Delsarte–Yudin and Cohn–Woo three-point bounds for 23 axes on ℝP⁵ with the long-range repulsion −r

N = 23 undirected axes in ℝ⁶ act as classical particles. Two at an angle θ have the distance r = sin θ. The energy E sums −r over all 253 pairs, and E₀ is its minimum.

Bounds are rounded outwards (lower ones down, upper ones up). The percentages that pairs and triples leave or close come from the printed bounds.

With t = cos²θ, a pair has f(t) = −(1 − t)^(1/2). The zonal polynomials of ℝP⁵ are P₁ = (6t − 1)/5, P₂ = (80t² − 48t + 3)/35, P₃ = (112t³ − 120t² + 30t − 1)/21, P₄ = (2304t⁴ − 3584t³ + 1680t² − 240t + 5)/165, … By the addition theorem, each structure factor S_k = 1 + (2/23) Σ_pairs P_k(t) is a sum of squares. For h = Σ c_k P_k,
E = 264.5 c₀ − 11.5 h(1) + Σ_pairs (f − h) + 11.5 Σ_(k≥1) c_k S_k,
so E₀ ≥ 264.5 c₀ − 11.5 h(1) if h ≤ f and c₁, c₂, … ≥ 0.

Where should h touch f? The uniform moments are ⟨t^j⟩ = 1/6, 1/16, 1/32, … If S₁ to S_m vanished, a particle's 22 partners would have Σ t^j = 23⟨t^j⟩ − 1 = 17/6, 7/16, −9/32, … up to j = m. Rule m, the Gauss or Radau quadrature for these sums, puts w partners at each root t of a polynomial. As f's derivatives are nonnegative, its Hermite interpolant there is an h ≤ f. Each has c_k ≥ 0, and proves E₀ ≥ 11.5 Σ w f. The last column is the rule's own 1 + Σ w P_(m+1)(t), which no real configuration can make negative. All entries are calculated from the unrounded t and w.
m | polynomial | t (w) | f(t) | lower bound | S_(m+1)
1 | 132t − 17 | 0.129 (22) | −0.9334 | −236.148 | −0.17
2 | t(136t − 21) | 0 (3.65), 0.154 (18.35) | −1.000, −0.9196 | −236.0257 | 1.9
At m = 3, 160t² + 744t − 99 has a root outside (0, 1). Rule 2 has S₄ = 0.68, S₅ = 0.88, S₆ = 1.3, S₇ = 0.70, S₈ = 1.1, and nothing negative up to k = 14, so by duality those degrees add nothing.

For an explicit h of degree 2, round the nodes to 0, 0.15, 0.15 (doubled where h is tangent). Calculated unrounded and shown to 6 decimals, f's divided differences are
order 0: −1, −0.921954, −0.921954
order 1: 0.520304, 0.542326
order 2: 0.146816
h = −1 + 0.520304t + 0.146816t(t − 0.15)
= −1 + 0.498281t + 0.146816t²
= −0.907777 + 0.488643 P₁ + 0.064232 P₂.
Here f − h = t(t − 0.15)² f⁽³⁾(ξ)/6 ≥ 0, h(1) = −0.354902 and E₀ ≥ −236.026.

Could real particles follow rule 2? Call its shells A, B. The polynomials ℓ_a = Σ ℓ_ak P_k that are 1 on shell a and 0 on the others are −0.0794 − 5.3968 P₁, 1.0794 + 5.3968 P₁. Sums of their products would be uniform averages, so a pair in shell c, at t, would carry 23 Σ ℓ_ak ℓ_bk P_k(t)/n_k − ℓ_a(1)δ_bc − ℓ_b(1)δ_ac triangles with the other sides a and b, where n_k = 1, 20 counts harmonics. The table uses the unrounded t and ℓ.
ab on c | Gram determinant (best signs) | count
AA on A | 1 | 4.398
AB on A | 0.846 | −1.748
BB on A | 0.691 | 20.097
AA on B | 0.846 | −0.348
AB on B | 0.691 | 3.998
BB on B | 0.658 | 13.351
The count is negative for AB on A and AA on B.

For three distinct particles x, y, z let u = x·y, v = x·z, p = y·z − uv and q = (1 − u²)(1 − v²). The zonal polynomials of the azimuths about x become Q₀ = 1, Q₁ = p, Q₂ = (5p² − q)/4, Q₃ = (7p³ − 3pq)/4, Q₄ = (21p⁴ − 14p²q + q²)/8, Q₅ = (33p⁵ − 30p³q + 5pq²)/8, … Averaged over triples, for i, j of the parity of k, M_k[i, j] = 21⟨u^i v^j Q_k⟩ + ⟨u^(i+j) (1 − u²)^k⟩ is positive semidefinite, by the same addition theorem, and the Gram determinant requires q ≥ p². A semidefinite program adds this up to total degree D, and interval arithmetic verifies its bound (D = 24 lost precision and is left out).
D | moments | nearest shells t (w) with w > 0.06, uncertified | lower bound | seconds
8 | 14 | 0 (3.5), 0.15 (18.4), 0.32 (0.1) | −236.0245 | 0.1
12 | 33 | 0.03 (5.5), 0.13 (1.9), 0.17 (14.7) | −236.0222 | 0.3
16 | 63 | 0 (1.4), 0.06 (5.5), 0.17 (15.1) | no gain | 1.1
20 | 107 | 0 (1.4), 0.06 (5.5), 0.17 (15.1) | no gain | 4.3

The best of 1000 numerical descents has, numerically, 6 kinds of site (8 + 6 + 4 + 2 + 2 + 1), with t from 0 to 0.297. Its verified energy gives −236.0222 ≤ E₀ ≤ −236.0046. Random positions average −229.070, so the correlation energy (the amount that the upper bound saves) is 6.935. Pairs alone leave 0.30% of the correlation energy. Triples close 5.7% of that at D = 8, 16.6% at D = 12, 16.6% at D = 16 and 16.6% at D = 20, leaving 0.25%.

At D = 12 the gain over pairs (uncertified) falls to 5% without M₁, 14% without M₂ and under 1% without M₃. It stays above 95% without any one of q ≥ p², M₀, M₄ and M₅. These tests don't cover the other constraints. At D = 20, S₁ to S₄ are 0, 0.00056, 1.9, 0.62 in the relaxed optimum (where 0 means under 10⁻⁴) and 9.3×10⁻⁵, 0.017, 1.9, 0.60 in the trial. On the trial, the certificate's slack comes from penalized triangles (30%), M₃ (28%), M₂ (14%), M₄ (12%), M₀ (7%) and smaller terms (9%). No pair's slack can exceed the gap, so interval bounds on it show that a ground state has every r ≥ 0.45.